Delsarte–Yudin bounds for 37 particles on the sphere S² with the dome-shaped repulsion max(0, 1 − (r/1.4)²)²

N = 37 classical particles lie on the unit sphere in ℝ³, and r is the chord between two. The energy E sums max(0, 1 − (r/1.4)²)² over all 666 pairs, and E₀ is its minimum. Particles may coincide.

Bounds are rounded outwards (lower ones down, upper ones up). Gaps and the slack on the trial come from the printed bounds, and shares of the slack are rounded so that they add up.

Write max(0, 1 − (r/1.4)²)² as f(t), with t = x·y = 1 − r²/2. The zonal polynomials of S² are P₁ = t, P₂ = (3t² − 1)/2, P₃ = (5t³ − 3t)/2, P₄ = (35t⁴ − 30t² + 3)/8, P₅ = (63t⁵ − 70t³ + 15t)/8, … By the addition theorem, each structure factor S_k = 1 + (2/37) Σ_pairs P_k(t) is a sum of squares. For h = Σ c_k P_k,
E = 684.5 c₀ − 18.5 h(1) + Σ_pairs (f − h) + 18.5 Σ_(k≥1) c_k S_k,
so E₀ ≥ 684.5 c₀ − 18.5 h(1) if h ≤ f and c₁, c₂, … ≥ 0. Numerically f = 0.163 + 0.370 P₁ + 0.334 P₂ + 0.152 P₃ + 0.00390 P₄ − 0.0297 P₅ − 0.00211 P₆ + 0.0121 P₇ + … The negative P₅ term rules out h = f.

Linear programs find h, and interval arithmetic proves h ≤ f. The dual optimum (uncertified) gives a particle w partners at each contact point t, and its first negative S_k shows the least degree worth trying next. Up to degree 1 nothing beats h = 0 noticeably.
degree | t (w) with w ≥ 0.01 | f(t) | lower bound | next S_k ≤ −0.002 (k ≤ 30) | seconds
2 | −1 (9), 0.295 (27) | 0, 0.079 | 39.4 | S₃ = −18 | 0.06
3 | −0.73 (12.5), 0.227 (19.8), 1 (3.6) | 0, 0.045, 1 | 83.68 | S₇ = −1.7 | 0.05
7 | −0.766 (11), −0.434 (1), 0.2 (20.1), 1 (3.9) | 0, 0, 0.034, 1 | 84.16 | S₁₁ = −0.73 | 0.06
11 | −0.758 (11.5), −0.307 (0.68), 0.189 (15.7), 0.254 (4.3), 1 (3.8) | 0, 0, 0.03, 0.057, 1 | 84.21 | – | 0.07

The best of 300 descents puts the particles on 9 sites, to within r = 0.02: 3 sites holding 5, 4 sites holding 4 and 2 sites holding 3. Between sites t runs from −0.8 to 0.455. Its S_k start 0.018, 0.013, 0.044, 2.1, 14, 2.7, 0.24. Its verified energy gives 84.21 ≤ E₀ ≤ 85.87. Random positions average 108.78, so the correlation energy (the amount that the upper bound saves) is 22.91. Relative to the correlation energy, the gap is 203% at degree 2, 9.6% at 3, 7.5% at 7 and 7.2% at 11.

A short certificate is exactly
h = 0.14996 + 0.3518 P₁ + 0.3073 P₂ + 0.1513 P₃ + 0.0121 P₆ + 0.0274 P₇,
with h ≤ f proved on 16 subintervals. It has h(1) = 0.99986 against f(1) = 1, so E₀ ≥ 84.15. Its slack on the trial is 1.72. From unrounded values, the S_k supply 61.0% of that, including S₁ (6.8%), S₂ (4.3%), S₃ (7.2%), S₆ (35.5%) and S₇ (7.2%). The table shares out the rest, assigning the trial's pairs to the nearest local minimum of f − h.
t | P₁, P₂, P₃, P₆, P₇ | f | h | pairs | share of slack
−0.765 | −0.765, 0.378, 0.028, −0.321, 0.096 | 0 | −0.00003 | 222 | 6.1%
−0.434 | −0.434, −0.217, 0.447, 0.322, −0.071 | 0 | −0.00002 | 21 | 1.2%
0.199 | 0.199, −0.441, −0.279, −0.083, −0.293 | 0.03336 | 0.03335 | 363 | 31.2%
1 | 1, 1, 1, 1, 1 | 1.00000 | 0.99986 | 60 | 0.5%

The same h gives E₀ ≥ 0.07498N² − 0.49993N for every N.
N | lower | trial's sites × occupancy | upper
35 | 74.35 | 2×5 + 4×4 + 3×3 | 75.85
36 | 79.17 | 2×5 + 5×4 + 2×3 | 80.78
37 | 84.15 | 3×5 + 4×4 + 2×3 | 85.87
38 | 89.27 | 4×5 + 3×4 + 2×3 | 90.93
39 | 94.54 | 4×5 + 4×4 + 1×3 | 96.26

Must particles come close? If all pairs have r ≥ r₀, h ≤ f is only needed there, and degree 30 gives E ≥ 84.35 for r₀ = 0.05, E ≥ 84.79 for r₀ = 0.1 and E ≥ 87.07 for r₀ = 0.2. The last exceeds the upper bound, so every ground state has a pair with r < 0.2.